Anticommutation bounds for the Γ model on a 12-site fragment of the honeycomb lattice

With Pauli matrices X, Y, Z on 12 sites, H is the sum of
YᵢZⱼ + ZᵢYⱼ on i–j = 1–3, 2–4, 5–6, 7–8
XᵢZⱼ + ZᵢXⱼ on i–j = 2–3, 5–8, 6–9, 7–10, 11–12
XᵢYⱼ + YᵢXⱼ on i–j = 3–5, 4–7, 8–11, 9–12
Bound its lowest eigenvalue E₀.

Bounds, including those on the stars' eigenvalues, are rounded outwards (lower ones down, upper ones up). Percentages come from the printed bounds.

The 26 terms alone give E₀ ≥ −26×1 = −26. If strings P anticommute in pairs, (Σ cP)² = Σ c². Split H into such groups, and add up their minima:
  Y₁Z₃ ≥ −1
  Z₁Y₃ + X₂Z₃ + X₃Y₅ ≥ −√3
  Y₂Z₄ + Z₂X₃ ≥ −√2
  Z₂Y₄ ≥ −1
  Y₅Z₆ + Z₅X₈ + Y₃X₅ ≥ −√3
  Z₅Y₆ + Z₆X₉ ≥ −√2
  Y₇Z₈ + Z₇X₁₀ + Y₄X₇ ≥ −√3
  Z₇Y₈ + X₇Z₁₀ + X₄Y₇ ≥ −√3
  X₅Z₈ + X₈Y₁₁ ≥ −√2
  X₆Z₉ + Y₉X₁₂ ≥ −√2
  X₁₁Z₁₂ + X₉Y₁₂ ≥ −√2
  Z₁₁X₁₂ + Y₈X₁₁ ≥ −√2
So E₀ ≥ −2×1 − 4×√3 − 6×√2 ≥ −17.414.

Halving some terms between two groups does better:
  Y₁Z₃ + 0.5Z₂X₃ + 0.5Y₃X₅ ≥ −√1.5
  Z₁Y₃ + 0.5X₂Z₃ + 0.5X₃Y₅ ≥ −√1.5
  Y₂Z₄ + 0.5Z₂X₃ ≥ −√1.25
  Z₂Y₄ + 0.5X₂Z₃ ≥ −√1.25
  Y₅Z₆ + Z₅X₈ + 0.5Y₃X₅ ≥ −1.5
  Z₅Y₆ + X₅Z₈ + 0.5X₃Y₅ ≥ −1.5
  Y₇Z₈ + Z₇X₁₀ + Y₄X₇ ≥ −√3
  Z₇Y₈ + X₇Z₁₀ + X₄Y₇ ≥ −√3
  X₆Z₉ + X₉Y₁₂ ≥ −√2
  Z₆X₉ + Y₉X₁₂ ≥ −√2
  X₁₁Z₁₂ + X₈Y₁₁ ≥ −√2
  Z₁₁X₁₂ + Y₈X₁₁ ≥ −√2
So E₀ ≥ −2×√1.5 − 2×√1.25 − 2×1.5 − 2×√3 − 4×√2 ≥ −16.807.

Or split H into stars, each with half of each of one site's bonds. Their lowest eigenvalues are at least −1 for {1,10}, −1.367 for {2,4,6,9,11,12} and −1.708 for {3,5,7,8}, so E₀ ≥ −17.034.

From above, take a stabilizer state with Y₁Z₃ = Z₁Y₃ = Y₂Z₄ = Z₂Y₄ = Y₅Z₆ = Z₅Y₆ = X₇Z₁₀ = Z₇X₁₀ = X₈Y₁₁ = Y₈X₁₁ = X₉Y₁₂ = Y₉X₁₂ = −1. The other 14 terms average 0, as each anticommutes with one of these (Y₇Z₈ with X₇Z₁₀, Z₇Y₈ with X₇Z₁₀, X₂Z₃ with Z₁Y₃, Z₂X₃ with Y₁Z₃, X₅Z₈ with Y₅Z₆, Z₅X₈ with Y₅Z₆, X₆Z₉ with Y₅Z₆, Z₆X₉ with Z₅Y₆, …). So E₀ ≤ −12×1 = −12.

A Lanczos vector on 4096 states certifies E₀ ≤ −14.72994. Relative to that upper bound, the groups are 14% off, the stars 16% and the stabilizer state 19%. A moment bound minimizes ⟨H⟩ requiring only ⟨O†O⟩ ≥ 0, for O in the span of 1 and:
  the 36 single Paulis (594 moments after symmetry): no gain over −26
  the 26 terms, knowing only which anticommute (Lovász): E₀ ≥ −16.664, 13% off
  the terms, with their true products (297 moments): E₀ ≥ −16.664, 13% off

Uncertified means of each type of term:
term | Lovász | last relaxation | a ground state
YZ | −0.679 | −0.679 | −0.618
ZY | −0.679 | −0.679 | −0.657
XZ | −0.660 | −0.660 | −0.559
ZX | −0.660 | −0.660 | −0.597
XY | −0.579 | −0.579 | −0.459
YX | −0.579 | −0.579 | −0.504